# A lower bound for every wave function made of electron pairs in fixed orbitals: one C–H σ bond and one Li–C σ bond of methyllithium

Methyllithium (CH₃Li, SMILES [Li]C). Bond lengths in Å: Li–C 1.92; C–H5 1.09. We keep 4 electrons in 4 localized RHF/cc-pVDZ orbitals, and freeze the other 8. Filled in the mean field: 1 = σ(C–H5), 2 = σ(Li–C). Empty: 3 = σ*(Li–C), 4 = σ*(C–H5). Only h_pp and the Coulomb and exchange integrals are kept, as no others matter below.

H = Σ h_pq E_pq + ½ Σ (pq|rs) (E_pq E_rs − δ_qr E_ps), where E_pq = a†_p↑ a_q↑ + a†_p↓ a_q↓. It is defined by these rounded integrals, in millihartree, with h_pq = h_qp and (pq|rs) = (qp|rs) = (rs|pq). Any others are zero.
h11 = −2013, h22 = −1642, h33 = −856, h44 = −1180
(11|11) = 670, (11|22) = 401, (11|33) = 272, (11|44) = 626, (22|22) = 530, (22|33) = 324, (22|44) = 419, (33|33) = 246, (33|44) = 281, (44|44) = 638
(12|12) = 24, (13|13) = 8, (14|14) = 150, (23|23) = 59, (24|24) = 26, (34|34) = 9

Proved bounds are rounded outwards, the gaps between them come from the printed numbers, and a number after “at most” is rounded up. Means, estimates and other approximate numbers below are rounded one at a time, so a list of them can miss its exact total in the last digit, and one that shows as zero may just be small.

Let E be the lowest energy of 4 electrons among states in which each of these orbitals is either empty or doubly occupied (seniority zero). They include perfect pairing, the antisymmetrized geminal power and pair coupled cluster in these orbitals, so a lower bound on E limits the expectation value of H in any of those wave functions.

## Pairs as hard-core bosons

Let b_p = a_p↓ a_p↑ and N_p = b_p†b_p, which is 0 or 1. The b of different orbitals commute, and b_p b_p† = 1 − N_p. On these states
H = Σ_p (2 h_pp + (pp|pp)) N_p + Σ_{p<q} (4 (pp|qq) − 2 K_pq) N_p N_q + Σ_{p<q} K_pq (b_p†b_q + b_q†b_p),
with K_pq = (pq|pq). Count departures from the mean-field state Φ by x_i = 1 − N_i for its filled orbitals and x_a = N_a for its empty ones. Then the first two sums are
D = −4554 + 1800 x1 + 1198 x2 + 784 x3 + 2106 x4 + 1556 x1x2 − 1072 x1x3 − 2204 x1x4 − 1178 x2x3 − 1624 x2x4 + 1106 x3x4

## A trial state

Moving a pair from i to a raises D by some Δ. If that were the only excitation, it would have the amplitude −t, with t = K/(Δ/2 + √(Δ²/4 + K²)), and would lower the energy by K t. These are the main ones.

| i → a | K | Δ | t | K t |
| --- | --- | --- | --- | --- |
| 1 → 3 | 8 | 1512 | 0.005 | 0.0 |
| 1 → 4 | 150 | 1702 | 0.087 | 13.1 |
| 2 → 3 | 59 | 804 | 0.073 | 4.3 |
| 2 → 4 | 26 | 1680 | 0.015 | 0.4 |

Tuning the amplitudes numerically for the lowest energy gives
ψ = exp(−0.09 b4†b1 − 0.07 b3†b2 − 0.01 b4†b2) Φ.
Summing exactly over its 5 configurations gives ⟨x⟩ ≈ (0.008, 0.005, 0.005, 0.008). D has the mean −4536.2 and the hops −35.4, both rounded up, so E ≤ −4571.6.

## A nearly linear bound on D

The squares will need a positive multiple of each x, so first get rid of most of D's products. They are large, but they are nearly those of the square of the total charge. With y_i = −x_i and y_a = x_a, the sum Σ y is zero, so we may subtract (Σ λ_p y_p)(Σ y). That takes λ_p + λ_q from the coefficient of each y_p y_q, and λ_p from that of x_p, as x² = x. If every y_p y_q had the same coefficient, taking each λ to be half of it would remove them all. In general we tune the λ numerically for the best final bound, together with the bounds on the products that remain. That tuning allows the square of any combination of the b, or of the b†, and not only the simpler squares in the next section. Tuning the λ, with general squares and nothing rounded, reaches a lower bound of about −4572.0 (computed, not proved). With
λ = (895, 661, 177, 963),
D = −4554 + 905 x1 + 537 x2 + 607 x3 + 1143 x4 − 346 x1x4 − 340 x2x3 − 34 x3x4
Drop the positive products. Bound each negative one by its own x, using x_p (1 − x_q) ≥ 0:
−346 x1x4 ≥ −346 x1, −340 x2x3 ≥ −340 x3, −34 x3x4 ≥ −34 x3
That leaves
D ≥ −4554 + 559 x1 + 537 x2 + 233 x3 + 1143 x4

## Squares that vanish to first order

To first order in its amplitudes, a state like ψ is annihilated by B_i = b_i† + Σ_a t_ia b_a† and by B_a = b_a + Σ_i t_ia b_i. Subtract Σ z_p B_p†B_p from H. That removes the hop between i and a exactly if t_ia = K_ia/(z_i + z_a). The squares of the B also contain z_p x_p + r_p (1 − x_p), where r_p = Σ_q z_q t_pq², which we round up, and the r are what lowers the bound. A hop c between two filled or two empty orbitals becomes a square when |c| (x_p + x_q) is added, so that is taken from the x too. The z should be as large as all this allows. Subtracting μ Σ y trades the filled orbitals' coefficients against the empty ones'. The numerically tuned value μ = −145 leaves room for
z = (402, 372, 372, 1282)
B1 = b1† + (8/774) b3† + (150/1684) b4†
B2 = b2† + (59/744) b3† + (26/1654) b4†
B3 = b3 + (8/774) b1 + (59/744) b2
B4 = b4 + (150/1684) b1 + (26/1654) b2

The squares' cross terms also change the hops between two filled or two empty orbitals, to c = K_pq − Σ_s z_s t_ps t_qs. The table below adds up their unrounded sizes for each orbital, and rounds up. The c are about
21.9 for 1–2, 8.2 for 3–4

| orbital | coefficient of x, with μ | z | r | sizes of its leftover hops | what is left |
| --- | --- | --- | --- | --- | --- |
| 1 | 414 | 402 | 10.22 | 22 | 0.22 |
| 2 | 392 | 372 | 2.66 | 22 | 0.66 |
| 3 | 378 | 372 | 2.39 | 8.2 | 0.19 |
| 4 | 1288 | 1282 | 3.29 | 8.2 | 1.09 |

No leftover is negative. Hence E ≥ −4554 − 10.22 − 2.66 − 2.39 − 3.29 = −4572.56.

The lower bound is at most 1.0 below the upper bound. Evaluating each nonnegative part in ψ shows where that slack lies.

| part | slack |
| --- | --- |
| the squares for the filled orbitals | 0.1 |
| the squares for the empty orbitals | 0.1 |
| the squares for the leftover hops | 0.4 |
| the products that were dropped or bounded | 0.2 |
| the leftover terms in x, and rounding | 0.0 |
| rounding of the total and of the rows above | 0.2 |

We also tried paying for the hops 1–2 and 3–4 with squares of B_p + B_q, for an estimated gain of up to 0.63. But rounding the new amplitudes left small hops that cost about 0.14, and in all the bound rose by only about 0.39, so we stay with the simpler proof.

## Testing a natural-orbital functional

Piris's functional PNOF7 prescribes the means of x_p x_q and b_p†b_q directly, without a wave function. Pair the orbitals as 1–4 and 2–3, and let φ_p = √(⟨x_p⟩(1 − ⟨x_p⟩)). The two orbitals of a pair are excited together, with ⟨b_i†b_a⟩ = −φ_i. Orbitals of different pairs are excited independently, and yet have ⟨b_p†b_q⟩ = −φ_p φ_q. With ⟨x⟩ = 0.008 and 0.006 for the pairs, which is near its minimum, and 0 for any other orbital, its energy is about −4572.3. That is above the proved bound, so this test doesn't rule these means out.

## Result

So, rounding outwards, −4572.6 ≤ E ≤ −4571.6 is proved for this Hamiltonian. The window is 1.0 millihartree wide, against the 17.6 by which the upper bound lies below the mean-field determinant. Diagonalizing in floating point gives E ≈ −4571.8, which isn't part of the proof.

# The same method for one C–H σ bond and one Li–C σ bond of methyllithium with its C–H5 bond stretched to 1.55 Å

Methyllithium (CH₃Li, SMILES [Li]C), with its C–H5 bond stretched from 1.09 to 1.55 Å. Bond lengths in Å: Li–C 1.92. We keep 4 electrons in 4 localized RHF/cc-pVDZ orbitals, and freeze the other 8. Filled in the mean field: 1 = σ(C–H5), 2 = σ(Li–C). Empty: 3 = σ*(Li–C), 4 = σ*(C–H5). Only h_pp and the Coulomb and exchange integrals are kept, as no others matter below.

H = Σ h_pq E_pq + ½ Σ (pq|rs) (E_pq E_rs − δ_qr E_ps), where E_pq = a†_p↑ a_q↑ + a†_p↓ a_q↓. It is defined by these rounded integrals, in millihartree, with h_pq = h_qp and (pq|rs) = (qp|rs) = (rs|pq). Any others are zero.
h11 = −1599, h22 = −1611, h33 = −801, h44 = −1284
(11|11) = 522, (11|22) = 350, (11|33) = 244, (11|44) = 515, (22|22) = 557, (22|33) = 323, (22|44) = 410, (33|33) = 241, (33|44) = 268, (44|44) = 564
(12|12) = 20, (13|13) = 7, (14|14) = 149, (23|23) = 55, (24|24) = 30, (34|34) = 9

Let E be the lowest energy of 4 electrons among states in which each of these orbitals is either empty or doubly occupied (seniority zero).

## Pairs as hard-core bosons

On these states
H = Σ_p (2 h_pp + (pp|pp)) N_p + Σ_{p<q} (4 (pp|qq) − 2 K_pq) N_p N_q + Σ_{p<q} K_pq (b_p†b_q + b_q†b_p),
with K_pq = (pq|pq). Count departures from the mean-field state Φ by x_i = 1 − N_i for its filled orbitals and x_a = N_a for its empty ones. Then the first two sums are
D = −3981 + 1316 x1 + 1305 x2 + 783 x3 + 1338 x4 + 1360 x1x2 − 962 x1x3 − 1762 x1x4 − 1182 x2x3 − 1580 x2x4 + 1054 x3x4

## A trial state

| i → a | K | Δ | t | K t |
| --- | --- | --- | --- | --- |
| 1 → 3 | 7 | 1137 | 0.006 | 0.0 |
| 1 → 4 | 149 | 892 | 0.1626 | 24.2 |
| 2 → 3 | 55 | 906 | 0.060 | 3.3 |
| 2 → 4 | 30 | 1063 | 0.028 | 0.8 |

Tuning the amplitudes numerically for the lowest energy gives
ψ = exp(−0.16 b4†b1 − 0.06 b3†b2 − 0.02 b4†b2) Φ.
Summing exactly over its 5 configurations gives ⟨x⟩ ≈ (0.025, 0.004, 0.004, 0.025). D has the mean −3955.09 and the hops −54.06, both rounded up, so E ≤ −4009.1.

## A nearly linear bound on D

With y_i = −x_i and y_a = x_a, the sum Σ y is zero, so we may subtract (Σ λ_p y_p)(Σ y). Tuning the λ, with general squares and nothing rounded, reaches a lower bound of about −4009.8 (computed, not proved). With
λ = (671, 689, 291, 891),
D = −3981 + 645 x1 + 616 x2 + 492 x3 + 447 x4 − 200 x1x4 − 202 x2x3 − 128 x3x4
Drop the positive products. Bound each negative one by its own x, using x_p (1 − x_q) ≥ 0:
−200 x1x4 ≥ −200 x1, −202 x2x3 ≥ −202 x3, −128 x3x4 ≥ −128 x3
That leaves
D ≥ −3981 + 445 x1 + 616 x2 + 162 x3 + 447 x4

## Squares that vanish to first order

Subtract Σ z_p B_p†B_p from H. That removes the hop between i and a exactly if t_ia = K_ia/(z_i + z_a). The numerically tuned value μ = −144 leaves room for
z = (300, 456, 300, 592)
B1 = b1† + (7/600) b3† + (149/892) b4†
B2 = b2† + (55/756) b3† + (30/1048) b4†
B3 = b3 + (7/600) b1 + (55/756) b2
B4 = b4 + (149/892) b1 + (30/1048) b2

The squares' cross terms also change the hops between two filled or two empty orbitals, to c = K_pq − Σ_s z_s t_ps t_qs. The table below adds up their unrounded sizes for each orbital, and rounds up. The c are about
16.9 for 1–2, 7.5 for 3–4

| orbital | coefficient of x, with μ | z | r | sizes of its leftover hops | what is left |
| --- | --- | --- | --- | --- | --- |
| 1 | 301 | 300 | 16.56 | 17 | 0.56 |
| 2 | 472 | 456 | 2.08 | 17 | 1.08 |
| 3 | 306 | 300 | 2.46 | 7.5 | 0.96 |
| 4 | 591 | 592 | 8.75 | 7.5 | 0.25 |

No leftover is negative. Hence E ≥ −3981 − 16.56 − 2.08 − 2.46 − 8.75 = −4010.85.

The lower bound is at most 1.8 below the upper bound.

| part | slack |
| --- | --- |
| the squares for the filled orbitals | 0.2 |
| the squares for the empty orbitals | 0.2 |
| the squares for the leftover hops | 0.8 |
| the products that were dropped or bounded | 0.4 |
| the leftover terms in x, and rounding | 0.1 |
| rounding of the total and of the rows above | 0.1 |

## Putting the other hops to work

A hop K between two filled or two empty orbitals was paid for by the plain square of b_p + b_q or its adjoint, which doesn't vanish on ψ. Use the square of B_p + B_q instead. It pays for part of the main hops as well, and should win back up to about K Σ_s (t_ps + t_qs)².

| hop | K | estimated gain |
| --- | --- | --- |
| 1–2 | 20 | 0.9 |
| 3–4 | 9 | 0.4 |

Do this for 1–2 and 3–4. So subtract Σ Z_pq B_p†B_q, where the matrix Z has z on its diagonal and these K off it, and is positive definite. The amplitudes must now solve Σ_j Z_ij t_ja + Σ_b t_ib Z_ba = K_ia, and r_p = Σ t_pq Z_qs t_sp. With μ = −148, take
z = (310, 467, 310, 602)
B1 = b1† + 0.0067 b3† + 0.1628 b4†
B2 = b2† + 0.0703 b3† + 0.0244 b4†
B3 = b3 + 0.0067 b1 + 0.0703 b2
B4 = b4 + 0.1628 b1 + 0.0244 b2

The squares' cross terms also change the hops between two filled or two empty orbitals, to c = K_pq − Z_pq − Σ t_ps Z_su t_uq. The table below adds up their unrounded sizes for each orbital, and rounds up. The c are about
−2.6 for 1–2, −1.4 for 3–4

| orbital | coefficient of x, with μ | z | r | sizes of its leftover hops | what is left |
| --- | --- | --- | --- | --- | --- |
| 1 | 297 | 310 | 15.99 | 2.7 | 0.29 |
| 2 | 468 | 467 | 1.93 | 2.7 | 0.23 |
| 3 | 310 | 310 | 2.35 | 1.4 | 0.95 |
| 4 | 595 | 602 | 8.66 | 1.4 | 0.26 |

No leftover is negative. Rounding the amplitudes leaves hops between filled and empty orbitals whose sizes add up to at most 0.1. Hence E ≥ −3981 − 15.99 − 1.93 − 2.35 − 8.66 − 0.1 = −4010.03.

The lower bound is at most 1.0 below the upper bound.

| part | slack |
| --- | --- |
| the squares for the filled orbitals | 0.1 |
| the squares for the empty orbitals | 0.1 |
| the squares for the leftover hops | 0.1 |
| the products that were dropped or bounded | 0.4 |
| the leftover terms in x, and rounding | 0.1 |
| rounding of the total and of the rows above | 0.2 |

## Testing a natural-orbital functional

Piris's functional PNOF7 prescribes the means of x_p x_q and b_p†b_q directly, without a wave function. Pair the orbitals as 1–4 and 2–3, and let φ_p = √(⟨x_p⟩(1 − ⟨x_p⟩)). With ⟨x⟩ = 0.027 and 0.005 for the pairs, which is near its minimum, and 0 for any other orbital, its energy is about −4010.0. That is very close to the proved bound, so we draw no conclusion from it.

## Result

So, rounding outwards, −4010.1 ≤ E ≤ −4009.1 is proved for this Hamiltonian. The window is 1.0 millihartree wide, against the 28.1 by which the upper bound lies below the mean-field determinant. Diagonalizing in floating point gives E ≈ −4009.2, which isn't part of the proof.

# The same method for one C–H σ bond and one Li–C σ bond of methyllithium with its C–H5 bond stretched to 2.25 Å

Methyllithium (CH₃Li, SMILES [Li]C), with its C–H5 bond stretched from 1.09 to 2.25 Å. Bond lengths in Å: Li–C 1.92. We keep 4 electrons in 4 localized RHF/cc-pVDZ orbitals, and freeze the other 8. Filled in the mean field: 1 = σ(C–H5), 2 = σ(Li–C). Empty: 3 = σ*(Li–C), 4 = σ*(C–H5). Only h_pp and the Coulomb and exchange integrals are kept, as no others matter below.

H = Σ h_pq E_pq + ½ Σ (pq|rs) (E_pq E_rs − δ_qr E_ps), where E_pq = a†_p↑ a_q↑ + a†_p↓ a_q↓. It is defined by these rounded integrals, in millihartree, with h_pq = h_qp and (pq|rs) = (qp|rs) = (rs|pq). Any others are zero.
h11 = −1249, h22 = −1572, h33 = −745, h44 = −1281
(11|11) = 415, (11|22) = 285, (11|33) = 218, (11|44) = 395, (22|22) = 586, (22|33) = 316, (22|44) = 425, (33|33) = 236, (33|44) = 263, (44|44) = 501
(12|12) = 15, (13|13) = 10, (14|14) = 133, (23|23) = 50, (24|24) = 39, (34|34) = 13

Let E be the lowest energy of 4 electrons among states in which each of these orbitals is either empty or doubly occupied (seniority zero).

## Pairs as hard-core bosons

On these states
H = Σ_p (2 h_pp + (pp|pp)) N_p + Σ_{p<q} (4 (pp|qq) − 2 K_pq) N_p N_q + Σ_{p<q} K_pq (b_p†b_q + b_q†b_p),
with K_pq = (pq|pq). Count departures from the mean-field state Φ by x_i = 1 − N_i for its filled orbitals and x_a = N_a for its empty ones. Then the first two sums are
D = −3531 + 973 x1 + 1448 x2 + 762 x3 + 875 x4 + 1110 x1x2 − 852 x1x3 − 1314 x1x4 − 1164 x2x3 − 1622 x2x4 + 1026 x3x4

## A trial state

| i → a | K | Δ | t | K t |
| --- | --- | --- | --- | --- |
| 1 → 3 | 10 | 883 | 0.011 | 0.1 |
| 1 → 4 | 133 | 534 | 0.235 | 31.3 |
| 2 → 3 | 50 | 1046 | 0.048 | 2.4 |
| 2 → 4 | 39 | 701 | 0.0555 | 2.2 |

Tuning the amplitudes numerically for the lowest energy gives
ψ = exp(−0.01 b3†b1 − 0.23 b4†b1 − 0.05 b3†b2 − 0.05 b4†b2) Φ.
Summing exactly over its 6 configurations gives ⟨x⟩ ≈ (0.050, 0.005, 0.003, 0.052). D has the mean −3499.92 and the hops −66.39, both rounded up, so E ≤ −3566.3.

## A nearly linear bound on D

With y_i = −x_i and y_a = x_a, the sum Σ y is zero, so we may subtract (Σ λ_p y_p)(Σ y). Tuning the λ, with general squares and nothing rounded, reaches a lower bound of about −3567.6 (computed, not proved). With
λ = (400, 710, 452, 912),
D = −3531 + 573 x1 + 738 x2 + 310 x3 − 37 x4 − 2 x1x4 − 2 x2x3 − 338 x3x4
Drop the positive products. Bound each negative one by its own x, using x_p (1 − x_q) ≥ 0:
−2 x1x4 ≥ −2 x1, −2 x2x3 ≥ −2 x3, −338 x3x4 ≥ −338 x3
That leaves
D ≥ −3531 + 571 x1 + 738 x2 − 30 x3 − 37 x4

## Squares that vanish to first order

Subtract Σ z_p B_p†B_p from H. That removes the hop between i and a exactly if t_ia = K_ia/(z_i + z_a). The numerically tuned value μ = −307 leaves room for
z = (269, 422, 269, 276)
B1 = b1† + (10/538) b3† + (133/545) b4†
B2 = b2† + (50/691) b3† + (39/698) b4†
B3 = b3 + (10/538) b1 + (50/691) b2
B4 = b4 + (133/545) b1 + (39/698) b2

The squares' cross terms also change the hops between two filled or two empty orbitals, to c = K_pq − Σ_s z_s t_ps t_qs. The table below adds up their unrounded sizes for each orbital, and rounds up. The c are about
10.9 for 1–2, 10.1 for 3–4

| orbital | coefficient of x, with μ | z | r | sizes of its leftover hops | what is left |
| --- | --- | --- | --- | --- | --- |
| 1 | 264 | 269 | 16.53 | 10.9 | 0.63 |
| 2 | 431 | 422 | 2.28 | 10.9 | 0.38 |
| 3 | 277 | 269 | 2.31 | 10.1 | 0.21 |
| 4 | 270 | 276 | 17.34 | 10.1 | 1.24 |

No leftover is negative. Hence E ≥ −3531 − 16.53 − 2.28 − 2.31 − 17.34 = −3569.46.

The lower bound is at most 3.2 below the upper bound.

| part | slack |
| --- | --- |
| the squares for the filled orbitals | 0.3 |
| the squares for the empty orbitals | 0.4 |
| the squares for the leftover hops | 1.5 |
| the products that were dropped or bounded | 0.8 |
| the leftover terms in x, and rounding | 0.1 |
| rounding of the total and of the rows above | 0.1 |

## Putting the other hops to work

A hop K between two filled or two empty orbitals was paid for by the plain square of b_p + b_q or its adjoint, which doesn't vanish on ψ. Use the square of B_p + B_q instead.

| hop | K | estimated gain |
| --- | --- | --- |
| 1–2 | 15 | 1.5 |
| 3–4 | 13 | 1.1 |

Do this for 1–2 and 3–4. So subtract Σ Z_pq B_p†B_q, where the matrix Z has z on its diagonal and these K off it, and is positive definite. The amplitudes must now solve Σ_j Z_ij t_ja + Σ_b t_ib Z_ba = K_ia, and r_p = Σ t_pq Z_qs t_sp. With μ = −307, take
z = (276, 429, 276, 284)
B1 = b1† + 0.0107 b3† + 0.236 b4†
B2 = b2† + 0.0698 b3† + 0.0485 b4†
B3 = b3 + 0.0107 b1 + 0.0698 b2
B4 = b4 + 0.236 b1 + 0.0485 b2

The squares' cross terms also change the hops between two filled or two empty orbitals, to c = K_pq − Z_pq − Σ t_ps Z_su t_uq. The table below adds up their unrounded sizes for each orbital, and rounds up. The c are about
−3.7 for 1–2, −2.4 for 3–4

| orbital | coefficient of x, with μ | z | r | sizes of its leftover hops | what is left |
| --- | --- | --- | --- | --- | --- |
| 1 | 264 | 276 | 15.92 | 3.7 | 0.22 |
| 2 | 431 | 429 | 2.11 | 3.7 | 0.41 |
| 3 | 277 | 276 | 2.15 | 2.5 | 0.65 |
| 4 | 270 | 284 | 16.73 | 2.5 | 0.23 |

No leftover is negative. Rounding the amplitudes leaves hops between filled and empty orbitals whose sizes add up to at most 0.08. Hence E ≥ −3531 − 15.92 − 2.11 − 2.15 − 16.73 − 0.08 = −3567.99.

The lower bound is at most 1.7 below the upper bound.

| part | slack |
| --- | --- |
| the squares for the filled orbitals | 0.2 |
| the squares for the empty orbitals | 0.3 |
| the squares for the leftover hops | 0.2 |
| the products that were dropped or bounded | 0.8 |
| the leftover terms in x, and rounding | 0.2 |

## Result

So, rounding outwards, −3568.0 ≤ E ≤ −3566.3 is proved for this Hamiltonian. The window is 1.7 millihartree wide, against the 35.3 by which the upper bound lies below the mean-field determinant. Diagonalizing in floating point gives E ≈ −3566.3, which isn't part of the proof.

# The same method for 6 electrons in 5 orbitals of the molecule [SiH3]NC1=CO1

The molecule C₂H₅NOSi (SMILES [SiH3]NC1=CO1, with its heavy atoms numbered from the left). Bond lengths in Å: Si–N 1.75; N–C3 1.32; N–H9 1.01. We keep 6 electrons in 5 delocalized RHF/6-31G orbitals, named by their main parts, and freeze the other 40. Filled in the mean field: 1 = σ(N–H9) + σ(Si–N), 2 = σ(N–H9) − σ(Si–N), 3 = π(N–C3). Empty: 4 = σ*(Si–N), 5 = σ*(N–H9). Only h_pp and the Coulomb and exchange integrals are kept, as no others matter below.

H = Σ h_pq E_pq + ½ Σ (pq|rs) (E_pq E_rs − δ_qr E_ps), where E_pq = a†_p↑ a_q↑ + a†_p↓ a_q↓. It is defined by these rounded integrals, in millihartree, with h_pq = h_qp and (pq|rs) = (qp|rs) = (rs|pq). Any others are zero.
h11 = −3753, h22 = −3322, h33 = −3126, h44 = −1955, h55 = −2417
(11|11) = 697, (11|22) = 579, (11|33) = 546, (11|44) = 417, (11|55) = 586, (22|22) = 585, (22|33) = 515, (22|44) = 404, (22|55) = 534, (33|33) = 581, (33|44) = 366, (33|55) = 477, (44|44) = 391, (44|55) = 339, (55|55) = 645
(12|12) = 119, (13|13) = 72, (14|14) = 64, (15|15) = 82, (23|23) = 26, (24|24) = 52, (25|25) = 107, (34|34) = 16, (35|35) = 18, (45|45) = 30

Let E be the lowest energy of 6 electrons among states in which each of these orbitals is either empty or doubly occupied (seniority zero).

## Pairs as hard-core bosons

On these states
H = Σ_p (2 h_pp + (pp|pp)) N_p + Σ_{p<q} (4 (pp|qq) − 2 K_pq) N_p N_q + Σ_{p<q} K_pq (b_p†b_q + b_q†b_p),
with K_pq = (pq|pq). Count departures from the mean-field state Φ by x_i = 1 − N_i for its filled orbitals and x_a = N_a for its empty ones. Then the first two sums are
D = −12413 + 2691 x1 + 1973 x2 + 1623 x3 + 965 x4 + 1785 x5 + 2078 x1x2 + 2040 x1x3 − 1540 x1x4 − 2180 x1x5 + 2008 x2x3 − 1512 x2x4 − 1922 x2x5 − 1432 x3x4 − 1872 x3x5 + 1296 x4x5

## A trial state

| i → a | K | Δ | t | K t |
| --- | --- | --- | --- | --- |
| 1 → 4 | 64 | 2116 | 0.030 | 1.9 |
| 1 → 5 | 82 | 2296 | 0.0357 | 2.9 |
| 2 → 4 | 52 | 1426 | 0.036 | 1.9 |
| 2 → 5 | 107 | 1836 | 0.058 | 6.2 |
| 3 → 4 | 16 | 1156 | 0.014 | 0.2 |
| 3 → 5 | 18 | 1536 | 0.012 | 0.2 |

Tuning the amplitudes numerically for the lowest energy gives
ψ = exp(−0.03 b4†b1 − 0.03 b5†b1 − 0.03 b4†b2 − 0.06 b5†b2 − 0.01 b4†b3 − 0.01 b5†b3) Φ.
Summing exactly over its 10 configurations gives ⟨x⟩ ≈ (0.002, 0.004, 0.000, 0.002, 0.005). D has the mean −12400.9 and the hops −24.3, both rounded up, so E ≤ −12425.2.

## A nearly linear bound on D

With y_i = −x_i and y_a = x_a, the sum Σ y is zero, so we may subtract (Σ λ_p y_p)(Σ y). Tuning the λ, with general squares and nothing rounded, reaches a lower bound of about −12425.8 (computed, not proved). With
λ = (1067, 1035, 973, 459, 887),
D = −12413 + 1624 x1 + 938 x2 + 650 x3 + 506 x4 + 898 x5 − 24 x1x2 − 14 x1x4 − 226 x1x5 − 18 x2x4 − 12 x3x5 − 50 x4x5
Drop the positive products. Bound each negative one by its own x, using x_p (1 − x_q) ≥ 0:
−24 x1x2 ≥ −24 x1, −14 x1x4 ≥ −14 x1, −226 x1x5 ≥ −226 x1, −18 x2x4 ≥ −18 x4, −12 x3x5 ≥ −12 x3, −50 x4x5 ≥ −50 x4
That leaves
D ≥ −12413 + 1360 x1 + 938 x2 + 638 x3 + 438 x4 + 898 x5

## Squares that vanish to first order

Subtract Σ z_p B_p†B_p from H. That removes the hop between i and a exactly if t_ia = K_ia/(z_i + z_a). The numerically tuned value μ = −64 leaves room for
z = (1111, 737, 477, 478, 940)
B1 = b1† + (64/1589) b4† + (82/2051) b5†
B2 = b2† + (52/1215) b4† + (107/1677) b5†
B3 = b3† + (16/955) b4† + (18/1417) b5†
B4 = b4 + (64/1589) b1 + (52/1215) b2 + (16/955) b3
B5 = b5 + (82/2051) b1 + (107/1677) b2 + (18/1417) b3

The squares' cross terms also change the hops between two filled or two empty orbitals, to c = K_pq − Σ_s z_s t_ps t_qs. The table below adds up their unrounded sizes for each orbital, and rounds up. The c are about
115.8 for 1–2, 71.2 for 1–3, 24.9 for 2–3, 26.1 for 4–5

| orbital | coefficient of x, with μ | z | r | sizes of its leftover hops | what is left |
| --- | --- | --- | --- | --- | --- |
| 1 | 1296 | 1111 | 2.28 | 187 | 0.28 |
| 2 | 874 | 737 | 4.71 | 140.7 | 1.01 |
| 3 | 574 | 477 | 0.29 | 96.1 | 1.19 |
| 4 | 502 | 478 | 3.29 | 26.1 | 1.19 |
| 5 | 962 | 940 | 4.86 | 26.1 | 0.76 |

No leftover is negative. Hence E ≥ −12413 − 2.28 − 4.71 − 0.29 − 3.29 − 4.86 = −12428.43.

The lower bound is at most 3.3 below the upper bound.

| part | slack |
| --- | --- |
| the squares for the filled orbitals | 0.4 |
| the squares for the empty orbitals | 0.3 |
| the squares for the leftover hops | 2.1 |
| the products that were dropped or bounded | 0.4 |
| the leftover terms in x, and rounding | 0.0 |
| rounding of the total and of the rows above | 0.1 |

## Putting the other hops to work

A hop K between two filled or two empty orbitals was paid for by the plain square of b_p + b_q or its adjoint, which doesn't vanish on ψ. Use the square of B_p + B_q instead.

| hop | K | estimated gain |
| --- | --- | --- |
| 1–2 | 119 | 2.1 |
| 1–3 | 72 | 0.4 |
| 2–3 | 26 | 0.2 |
| 4–5 | 30 | 0.6 |

Do this for 1–2, 1–3, 2–3 and 4–5. So subtract Σ Z_pq B_p†B_q, where the matrix Z has z on its diagonal and these K off it, and is positive definite. The amplitudes must now solve Σ_j Z_ij t_ja + Σ_b t_ib Z_ba = K_ia, and r_p = Σ t_pq Z_qs t_sp. With μ = −99, take
z = (1259, 839, 537, 536, 997)
B1 = b1† + 0.0324 b4† + 0.0327 b5†
B2 = b2† + 0.0336 b4† + 0.0555 b5†
B3 = b3† + 0.0117 b4† + 0.009 b5†
B4 = b4 + 0.0324 b1 + 0.0336 b2 + 0.0117 b3
B5 = b5 + 0.0327 b1 + 0.0555 b2 + 0.009 b3

The squares' cross terms also change the hops between two filled or two empty orbitals, to c = K_pq − Z_pq − Σ t_ps Z_su t_uq. The table below adds up their unrounded sizes for each orbital, and rounds up. The c are about
−2.5 for 1–2, −0.5 for 1–3, −0.7 for 2–3, −3.4 for 4–5

| orbital | coefficient of x, with μ | z | r | sizes of its leftover hops | what is left |
| --- | --- | --- | --- | --- | --- |
| 1 | 1261 | 1259 | 1.7 | 3 | 0.7 |
| 2 | 839 | 839 | 3.79 | 3.3 | 0.49 |
| 3 | 539 | 537 | 0.17 | 1.3 | 0.87 |
| 4 | 537 | 536 | 2.68 | 3.4 | 0.28 |
| 5 | 997 | 997 | 4.48 | 3.4 | 1.08 |

No leftover is negative. Rounding the amplitudes leaves hops between filled and empty orbitals whose sizes add up to at most 0.16. Hence E ≥ −12413 − 1.7 − 3.79 − 0.17 − 2.68 − 4.48 − 0.16 = −12425.98.

The lower bound is at most 0.8 below the upper bound.

| part | slack |
| --- | --- |
| the squares for the filled orbitals | 0.1 |
| the squares for the empty orbitals | 0.1 |
| the squares for the leftover hops | 0.0 |
| the products that were dropped or bounded | 0.4 |
| the leftover terms in x, and rounding | 0.2 |

## Result

So, rounding outwards, −12426.0 ≤ E ≤ −12425.2 is proved for this Hamiltonian. The window is 0.8 millihartree wide, against the 12.2 by which the upper bound lies below the mean-field determinant. Diagonalizing in floating point gives E ≈ −12425.4, which isn't part of the proof.